Onsager's bound for 107 line charges in a round harmonic trap

107 classical line charges (or point vortices) move in a plane: 20 of kind A (charge q = 1, stiffness s = 1), 12 of kind B (charge q = 1, stiffness s = 2), 50 of kind C (charge q = 1, stiffness s = 3) and 25 of kind D (charge q = 3, stiffness s = 8). A pair at distance r has the energy −qq′ ln r, and the trap gives each particle qsρ²/2, where ρ is its distance from the centre. Enclose the lowest energy E₀.

Bounds are rounded outwards (lower ones down, upper ones up). Percentage gaps come from the printed bounds.

Onsager's idea is to smear each charge over a disc of radius a. By Newton's theorem that can only lower the repulsions, and it adds the self-energy q²(1/8 − ½ ln a). The result is a charged fluid, whose energy is convex in its density, so it can't lie below the fluid's equilibrium.

The fluid. A layer that encloses the charge y balances at ρ² = y/s, and adds (y/2)(1 − ln(y/s)) per unit charge, whose integral is y²(3/8 − ¼ ln(y/s)). Stiffer kinds lie inside, with empty gaps between them.
kind | y | ρ | energy
D | 0 to 75 | 0 to 3.062 | −1037.9
C | 75 to 125 | 5 to 6.455 | −6292.6
B | 125 to 137 | 7.906 to 8.276 | −2501.4
A | 137 to 157 | 11.705 to 12.53 | −5867.1
The total is −15699.0.

Smearing also raises a particle's trap energy by (1/4)qsa². The two costs are least at a² = q/s, when the disc has the fluid's density, and then total q²(3/8 − ½ ln a). The table uses the unrounded a.
kind | a | cost each | cost in all
A | 1 | 0.375 | 7.5
B | 0.7071 | 0.54829 | 6.6
C | 0.5774 | 0.64965 | 32.5
D | 0.6124 | 5.58187 | 139.5
Subtracting 186.1 gives E₀ ≥ −15885.1.

The best of 99 numerical descents gives −15885.1 ≤ E₀ ≤ −15874.2. Its particles lie at these ρ:
kind | fluid | crystal | 2a | median distance to the nearest particle of any kind
A | 11.70–12.53 | 20 at 12.10–12.11 | 2.00 | 3.76
B | 7.91–8.28 | 12 at 8.08 | 1.41 | 2.10
C | 5.00–6.45 | 25 at 5.40–5.45, 25 at 6.03–6.11 | 1.15 | 0.96
D | 0.00–3.06 | 3 at 0.63–0.64, 8 at 1.47–1.65, 14 at 2.51–2.61 | 1.22 | 1.05

Overlapping discs account for 2.9% of the gap (uncertified, from unrounded values): 50 CC pairs within 1.15, the closest at 0.95 (1.0%) and 40 DD pairs within 1.22, the closest at 1.02 (1.9%). The rest is the smeared crystal's energy above the fluid's. Relative to Σq² = 307, the gap is 3.6%. Other shapes, each at its best size, do no better:
smearing | lower bound | gap
hollow rings | −15899.9 | 8.4%
Gaussian clouds | −15891.0 | 5.5%
discs of one radius, 0.622 | −15887.0 | 4.2%